Barta's bound for the Heisenberg model on a 10-site fragment of the simple cubic lattice

For 10 spins 1/2, H = Σ Sᵢ·Sⱼ over 13 bonds: 1–2, 1–4, 2–3, 2–5, 3–6, 4–5, 4–8, 5–6, 5–7, 5–9, 6–10, 8–9, 9–10. Bound the lowest energy E with total Sᶻ = 0, and the step from E to the lowest energy with Sᶻ = 1.

Bounds are rounded outwards (lower ones down, upper ones up) unless marked “about”. Errors and the step's range come from the printed bounds.

Rotating the sublattice {1,3,5,8,10} by π about z (Marshall) makes every exchange element −1/2, so E ≥ min Hψ/ψ for any ψ > 0 on the 252 configurations with 5 spins down. By Lieb–Mattis the ground state has spin (5 − 5)/2 = 0, so E is its energy. If a counts antiparallel bonds, ψ = 1 has Hψ/ψ = 3.25 − a. As a is at most 13 and averages 13×2×5×5/(10×9) = 65/9, −9.75 ≤ E ≤ −3.972.

Take ψ = tᵃ with t = 1.29. Exchanging an antiparallel bond's spins adds −½t^(the change in a) to the diagonal energy. The worst configuration at each a:
a | configurations | down spins of the worst | Hψ/ψ
13 | 2 | {2,4,6,7,9} | −3.25 − ½(8t⁻³ + t⁻⁴ + 4t⁻⁶) ≥ −5.728
10 | 24 | {1,3,5,6,8} | −1.75 − ½(t³ + 2t⁻¹ + 2t⁻² + 3t⁻³ + 2t⁻⁴) ≥ −5.260
9 | 26 | {2,4,5,6,9} | −1.25 − ½(t⁴ + 8t⁻¹) ≥ −5.736
8 | 40 | {2,4,5,6,8} | −0.75 − ½(2t² + 3t + 3t⁻¹) ≥ −5.512
7 | 80 | {2,4,5,6,7} | −0.25 − ½(t⁶ + 2t + 4t⁻¹) ≥ −5.395
6 | 48 | {1,4,5,6,7} | 0.25 − ½(t⁴ + t³ + t² + 3t) ≥ −4.976
5 | 24 | {1…5} | 0.75 − ½(t³ + t² + t + 2) ≥ −2.801
4 | 8 | {1,2,4,5,7} | 1.25 − ½(2t⁴ + 2t³) ≥ −3.666
So E ≥ −5.736. Raising t worsens the row a = 9, and lowering it a = 13. Numerically, those values of a hold 16% and 28% of the true state's weight.

For comparison, H is the sum of the stars of 2 and 5 bonds around {1,3,5,8,10}, with the minima −(2 + 2)/4 and −(5 + 2)/4, so E ≥ −4×1 − 1.75 = −5.75.

The eigenvector certifies −5.11530 ≤ E ≤ −5.11529. Barta's and Rayleigh's bounds, each optimized, with parameters counted after symmetry and errors relative to that upper end:
  tᵃ (1 parameter): −5.734 (12%) and −4.951 (3.2%)
  a factor per bond (3 parameters): −5.510 (7.7%) and −5.040 (1.5%)
  + pairs at distance 2 (7 parameters): −5.237 (2.4%) and −5.097 (0.36%)
  + all pairs (7 parameters): −5.237 (2.4%) and −5.097 (0.36%)
Rayleigh's best t is about 1.408, and at its unrounded value Barta's bound is about −7.0.

With 4 spins down, such functions give [−4.998, −4.774]. So by them alone the singlet–triplet gap lies between −4.998 + 5.097 = 0.099 and −4.774 + 5.237 = 0.463. That sector's eigenvector certifies [−4.79613, −4.79612], and the two eigenvectors narrow the difference to [0.31916, 0.31918].